A two-dimensional exciton moving across a magnetic field

An electron and a hole with mass ratio m_h/m_e = 1.5 have pseudomomentum K = 2 across a field B = 4, which puts their guiding centres K/B = 0.5 apart. In units with reduced mass and Coulomb coupling 1, their relative motion has H = ½(p + A)² + 1.92(x − 0.5)² + 1.92y² − 1/r, with A = (−0.4y, 0.4x). Enclose E, the lowest level, in the 2D continuum.

Bounds, including intermediate ones, are rounded outwards (lower ones down, upper ones up). Gaps and percentages come from the printed numbers.

Expanded, H = H₀ − 1/r with H₀ = ½p² + 2r² − 1.92x + 0.4L_z + 0.48. Its normal modes have Ω⁴ − 8.32Ω² + 14.7456 = 0, or Ω = 1.6 and 2.4. So its spectrum starts at E₀ = 2.

By the diamagnetic inequality, 0.43(p + A)² − 1/r ≥ −2/0.86. The rest of H is at least 0.735, so E ≥ −1.591. Giving 0.4p² to the attraction puts its level n = 1/2 at −2/0.8. Then H₀ − 0.4p² has Ω⁴ − 1.92Ω² + 0.4096 = 0, or Ω = 0.4944 and 1.294; and a classical minimum of −0.096, so it's at least 0.798. Together, E ≥ −1.702. From above, the trial function e^(−λr) with n, m = 1/2, 0 has ⟨H⟩ = 0.5λ² − 2λ + 0.48 + 3/λ², and λ = 2.4 gives E ≤ −0.919.

To prove E ≥ ε, show that H − ε has no negative eigenvalue. For a share t of the kinetic energy, write H − ε = [t(p² + λ²)/2 − 1/r] + W. The bracket is diagonal in the Sturmians, which are Coulomb functions with the common exponent λ and ⟨1/r⟩ = 1. Its entries are tλn − 1, with n = radial nodes + |m| + ½, so only the first few are negative. If W ≥ 0, then W ≥ WP(PWP)⁻¹PW for any projector P (Aronszajn), and with P on a few Sturmians that leaves a finite matrix. For one function φ, with w = ⟨s, Wφ⟩ on each Sturmian s, the determinant changes sign, so that one negative eigenvalue is lifted, if ⟨φ, Wφ⟩ + Σw²/(tλn − 1) < 0. Sturmians left out of a table have w = 0.

Take t = 0.543, λ = 3 and ε = −1.12. Then H₀ − 0.2715p² has Ω⁴ − 3.976Ω² + 2.782 = 0, or Ω = 0.9520 and 1.752; and a classical minimum of −0.02500, so it's at least 1.3270. That is at least ε + tλ²/2 = 1.3235, so W ≥ 0. For the single Sturmian φ with n, m = 1/2, 0, which L_z annihilates,
  Wφ = [0.6855/r − 2.9 + 2r² − 1.92x]φ.
The table has each operator's element between s and φ at λ = 1. By scaling, w is their sum with the weights −2.9/3 ≈ −0.96667, 2/3³ ≈ 0.074074 and −1.92/3² ≈ −0.21333, plus 0.6855 for s = φ.
s (n, m) | overlap | r² | x | w | tλn − 1 | w²/(tλn − 1)
1/2, 0 | 1/2 | 3/4 | 0 | 0.25772 | −0.1855 | −0.35806
3/2, 0 | −1/2 | −9/4 | 0 | 0.31667 | 1.4435 | 0.069470
3/2, 1 | 0 | 0 | 3√2/8 | −0.11314 | 1.4435 | 0.0088678
3/2, −1 | 0 | 0 | 3√2/8 | −0.11314 | 1.4435 | 0.0088678
5/2, 0 | 0 | 9/4 | 0 | 0.16667 | 3.0725 | 0.0090411
5/2, 1 | 0 | 0 | −√6/8 | 0.065319 | 3.0725 | 0.00139
5/2, −1 | 0 | 0 | −√6/8 | 0.065319 | 3.0725 | 0.00139
7/2, 0 | 0 | −3/4 | 0 | −0.055556 | 4.7015 | 6.56e-4
The last column and ⟨φ, Wφ⟩ = 0.25772 add up to −6.6e-4 < 0. That lifts the bracket's only negative entry, so E ≥ −1.12.

Now P takes all Sturmians with n ≤ N. The upper bound is Rayleigh–Ritz's in the same shells, with its own λ, and both are checked in interval arithmetic.
N | functions | λ | t | lower | upper | gap/binding | seconds, given λ
1/2 | 1 | 2.8 | 0.598 | −1.112 | −0.91 | 0.066 | 0.03
3/2 | 4 | 4 | 0.338 | −1.094 | −1.041 | 0.017 | 0.03
5/2 | 9 | 5 | 0.227 | −1.0857 | −1.0729 | 0.0042 | 0.03
9/2 | 25 | 4 | 0.3372 | −1.08014 | −1.07974 | 1.3e-4 | 0.04
13/2 | 49 | 4 | 0.3372 | −1.0799691 | −1.0799560 | 4.3e-6 | 0.06
19/2 | 100 | 6 | 0.1615 | −1.07996169 | −1.07996125 | 1.4e-7 | 0.1
The binding energy obeys 3.07996125 ≤ E₀ − E ≤ 3.07996169, and relative gaps use its lower end. The earlier lower bounds fall short of the best upper one by 17% (diamagnetic inequality), 20% (shared kinetic energy) and 1.3% (one-function projection).

Perturbation theory from −2 adds 1.23 at first order, and −159/256 (|m| = 0) and −0.3024 (|m| = 1) at second order. Its total, −1.693, is below the best lower bound by 20% of the binding energy.

Keeping only the lowest angular momenta, at N = 9/2 and the same λ, with t searched afresh:
max abs(m) | its weight in ψ at N = 19/2 (uncertified) | lower | upper
0 | 0.9744 | −1.095 | −0.97
1 | 0.0251 | −1.08037 | −1.0770
2 | 4.6e-4 | −1.08015 | −1.07967
3 | 9.0e-6 | −1.08014 | −1.07974

The best Ritz function's moments (uncertified), with the first trial's in brackets, are ⟨1/r⟩ ≈ 4.50 (4.80), ⟨x²⟩ ≈ 0.136 (0.130), ⟨y²⟩ ≈ 0.115 (0.130), ⟨x⟩ ≈ 0.109 (0) and ⟨L_z⟩ ≈ −0.00541 (0).

Varying K/B, which leaves E₀ the same:
K/B | binding at least | at most
0.05 | 3.4556 | 3.4559
0.3 | 3.3217 | 3.3220
0.5 | 3.0799 | 3.0800
0.65 | 2.8238 | 2.8239

The lowest level of H + gx is concave in g, and its slope is the mean ⟨x⟩. So the chords between lower bounds at ±g and E ≤ −1.07996125 enclose that mean.
g | lower at g | lower at −g | mean ≥ | ≤
0.6 | −1.02590217 | −1.15874616 | 0.090 | 0.132
0.06 | −1.07351521 | −1.08665340 | 0.1074 | 0.1116
0.006 | −1.07930610 | −1.08061979 | 0.10919 | 0.10976
The exciton's velocity is dE/dK = 0.96·(0.5 − ⟨x⟩), so 0.37463 ≤ dE/dK ≤ 0.37518, against 0.48 without the field.